Quantum free energy of scalar vibrations on the rutile net with two types of bond at T = 1/2

The infinite rutile net has sites A to F in each cell (r₁,r₂,r₃). With a bare letter meaning cell 0, the bonds of type 1 are the translates of A–D, A–D(0,0,−1), A–E, A–E(0,0,−1), B–F, B–F(0,0,−1), C–F and C–F(0,0,−1); those of type 2 are the translates of A–B(1,0,0), A–C(0,−1,0), D–F(1,−1,0) and E–F. Each site has one displacement u, with mass 4 on A, F and 1 on B, C, D, E and a pinning energy (1/2)u². Bonds have energy ½κ(u − u′)², with κ = 2 on type 1 and 1 on type 2. With ħ and Boltzmann's constant 1, bound W, the excess of the quantum over the classical free energy per mode.

Bounds are rounded outwards (lower ones down, upper ones up), and the gaps between them come from the printed numbers.

W is the mean of g = T ln(sinh y/y), y = √x, over the eigenvalues x = ω² of D, the matrix of force constants with each row divided by the mass of its site. As a sum of T ln(1 + x/ν²) over Matsubara frequencies ν, g(x) has derivatives of alternating sign. The absolute entries of D map the site weights (1, 2, 2, 2, 2, 1) to (31/4, 17, 17, 17, 17, 31/4), at most 17/2 times as much, so x ≤ 17/2, and pinning gives x ≥ 1/4.

Each of the two sites A and F has four springs of 2 to mass 1 and two springs of 1 to mass 1, so Dᵢᵢ = 11/4 and (D²)ᵢᵢ = (11/4)² + 4×1 + 2×1/4 = 193/16.
Each of the four sites B, C, D and E has two springs of 2 to mass 4 and one spring of 1 to mass 4, so Dᵢᵢ = 6 and (D²)ᵢᵢ = 6² + 2×1 + 1/4 = 153/4.

For k = 0, 1, …, the moments mₖ = ⟨xᵏ⟩ begin 1, 59/12, 1417/48, 36539/192, 323483/256, 8741233/1024. The means of (17/2 − x)xᵏ begin 43/12, 589/48, 11639/192, 271877/768, 2257189/1024. Those of (x − 1/4)xᵏ begin 14/3, 679/24, 17561/96, 466955/384, 4208875/512, 346033955/6144, and with both factors 91/8, 5525/96, 43373/128, 3249845/1536.

A Gauss, Radau or Lobatto rule replaces the spectrum by a few weighted nodes with the same moments up to order K, fixing none, one or both ends of x's range as nodes. The others are the roots of a polynomial that is orthogonal under the weight which vanishes at those ends. The rule integrates a Hermite interpolant of g, whose remainder has one sign, so rules with a node at 1/4 give lower bounds and the others upper bounds.
K = 1: Lobatto gives (43/99) g(1/4) + (56/99) g(17/2) ≈ 0.009 + 0.325, so W ≥ 0.334.
   Gauss gives g(59/12), so W ≤ 0.358.
K = 2: Radau gives (55/279) g(1/4) + (224/279) g(97/16) ≈ 0.00407 + 0.34552, so W ≥ 0.3495.
   Radau gives 0.7060 g(589/172) + (770/2619) g(17/2) ≈ 0.1825 + 0.1690, so W ≤ 0.3515.
K = 3: Lobatto gives 0.14766 g(1/4) + 0.687434 g(425/84) + 0.1649016 g(17/2) ≈ 0.003051 + 0.252415 + 0.094765, so W ≥ 0.35023.
   Gauss, from the roots of 1540x² − 13007x + 18489, gives 0.356346 g(1.80886) + 0.643654 g(6.63724) ≈ 0.050804 + 0.299617, so W ≤ 0.35043.
K = 4: Radau, from the roots of 122668x² − 1150821x + 2168431, gives 0.06963 g(1/4) + 0.336558 g(2.61081) + 0.593812 g(6.77078) ≈ 0.0014387 + 0.0677369 + 0.2812021, so W ≥ 0.350377.
   Radau, from the roots of 153556x² − 1208835x + 1541827, gives 0.3166172 g(1.601107) + 0.627694 g(6.27117) + 0.0556887 g(17/2) ≈ 0.0401950 + 0.2781934 + 0.0320031, so W ≤ 0.350392.

Gaps are relative to the last row's midpoint, W ≈ 0.350.
K | W ≥ | W ≤ | gap/W
5 | 0.3503861 | 0.3503877 | 0.00046%
6 | 0.35038695 | 0.35038714 | 5.4×10⁻⁵%
These rules and 16 exact moments took 0.3 s. The Wigner–Kirkwood series begins with about 0.4097 − 0.08200 + 0.03356 − 0.01671 ≈ 0.3446. Over a range of T, K = 6 gives:
T | W ≥ | W ≤
2 | 0.101181 | 0.101182
1 | 0.195544 | 0.195545
1/2 | 0.350386 | 0.350388
1/4 | 0.542653 | 0.542679
1/8 | 0.71810 | 0.71837

Doubling the mass of every A changes the moments to 1, 75/16, 10685/384, 180105/1024, 27917441/24576, …, and K = 6 then gives 0.33445096 ≤ W′ ≤ 0.33445116. The reduced isotopic partition-function ratio r per A has ln r = 6(W − W′)/T, so 0.1912294 ≤ ln r ≤ 0.1912342, where Bigeleisen and Mayer's first-order formula gives 0.229.